How strongly is ²⁴Mg–⁴He bound?

Let ρ = r/(5 Å) > 0 be the scaled separation in ²⁴Mg–⁴He, and u = 1/ρ. At rotational quantum number J, in cm⁻¹,

H = −B d²/dρ² + BJ(J + 1)u² + V, B = 0.1966, V = −2.15u⁶ − 22.34u⁸ + 20.31u¹⁰.

B belongs to the reduced mass 3.43 daltons. V was fitted to counterpoise-corrected CCSD(T) energies in a diffuse triple-zeta basis from 4.5 to 9.4 Å (rms error 1% of the depth), so its coefficients are not the true long-range constants. The rounded numbers define H, whose continuum starts at 0.

Bound the lowest energy E at J = 0, and find the highest J at which H has a negative eigenvalue. All claims are about this model, not about experiment.

Bounds, including the tabulated min U and any figure marked "at least" or "at most", are rounded outwards (lower ones down, upper ones up). The percentages below come from the printed numbers.

V is lowest at u = 0.9732 (r = 5.138 Å), so E ≥ −4.325. The harmonic quantum there is 11.11. For any W(u), H = B(−d/dρ + W)(d/dρ + W) + U at J = 0, with U = V − 0.1966(W² + u² dW/du), so E ≥ min U. The wall 20.31u¹⁰ keeps U bounded below only if W has degree at most 5, with a top coefficient of at most 10.2 in size. With a constant and one power, the bounds and their slack (the distance to the best upper bound below, −0.63731) are:

W | min U | slack/zero-point energy (3.69)
4 − 5u | −3.6 | 80%
3.7 − 5u² | −2.8 | 59%
3.2 − 5u³ | −2.1 | 40%
2.75 − 5.5u⁴ | −1.50 | 23%
2.27 − 5.8u⁵ | −1.03 | 11%

The best of these has U ≈ −1.0131 + 5.1769u⁵ + 3.5514u⁶ − 22.3400u⁸ + 13.6964u¹⁰, with minima −1.013 at u = 0 and −1.022 at u = 0.96. Each row below adds the power for which the search found the highest bound (the time is for its last solution alone):

added | W | min U | slack | time
u³ | 1.4262 + 3.605u³ − 9.175u⁵ | −0.664 | 0.72% | 200 ms
u² | 1.8144 − 2.7146u² + 6.7984u³ − 10.0726u⁵ | −0.6473 | 0.27% | 300 ms
u | 1.8019 + 0.3533u − 3.5275u² + 7.332u³ − 10.1255u⁵ | −0.6456 | 0.22% | 100 ms
u⁴ | 0.94164 + 6.56511u − 19.533968u² + 26.15848u³ − 10.08048u⁴ − 8.23421u⁵ | −0.63744 | 0.0035% | 200 ms

From above, ρ^21 exp(−15.9ρ) has ⟨uⁿ⟩ = 31.8ⁿ(42 − n)!/42!. Its kinetic energy is 1.212 and ⟨V⟩ = −0.589 − 4.909 + 4.022, so E ≤ −0.26. With the same exponential, Ritz's method gives −0.556 with ρ^20 to ρ^23, −0.624 with ρ^18 to ρ^27, −0.63728 with ρ^11 to ρ^40 and −0.63731 with ρ^11 to ρ^70. The dissociation energy of ²⁴Mg–⁴He thus lies in [0.63731, 0.63744] cm⁻¹, at least 14.7% of the well's depth. The harmonic level, min V plus half the quantum or 1.23, is too high by at least 1.8.

Rotation unbinds the pair once 0.1966J(J + 1) + U/u² ≥ 0 everywhere. With W = 0, V/u² ≥ −4.72, which rules out J ≥ 5. With W = 2.4u − 6.3u⁵,

U/u² ≈ −1.604 + 9.988u⁴ − 22.340u⁶ + 12.507u⁸ ≥ −1.605,

and 0.1966·3·4 = 2.3592 rules out J ≥ 3. At J = 2, 60 powers of ρ give an energy of at most −0.00129. So the last bound rotational level of ²⁴Mg–⁴He has J = 2.

Gaps and ratios use the printed bounds unless stated. Intermediate decimals and uncertified values are each rounded from full precision. The final lower bound is that of the W with 6 adjustable terms.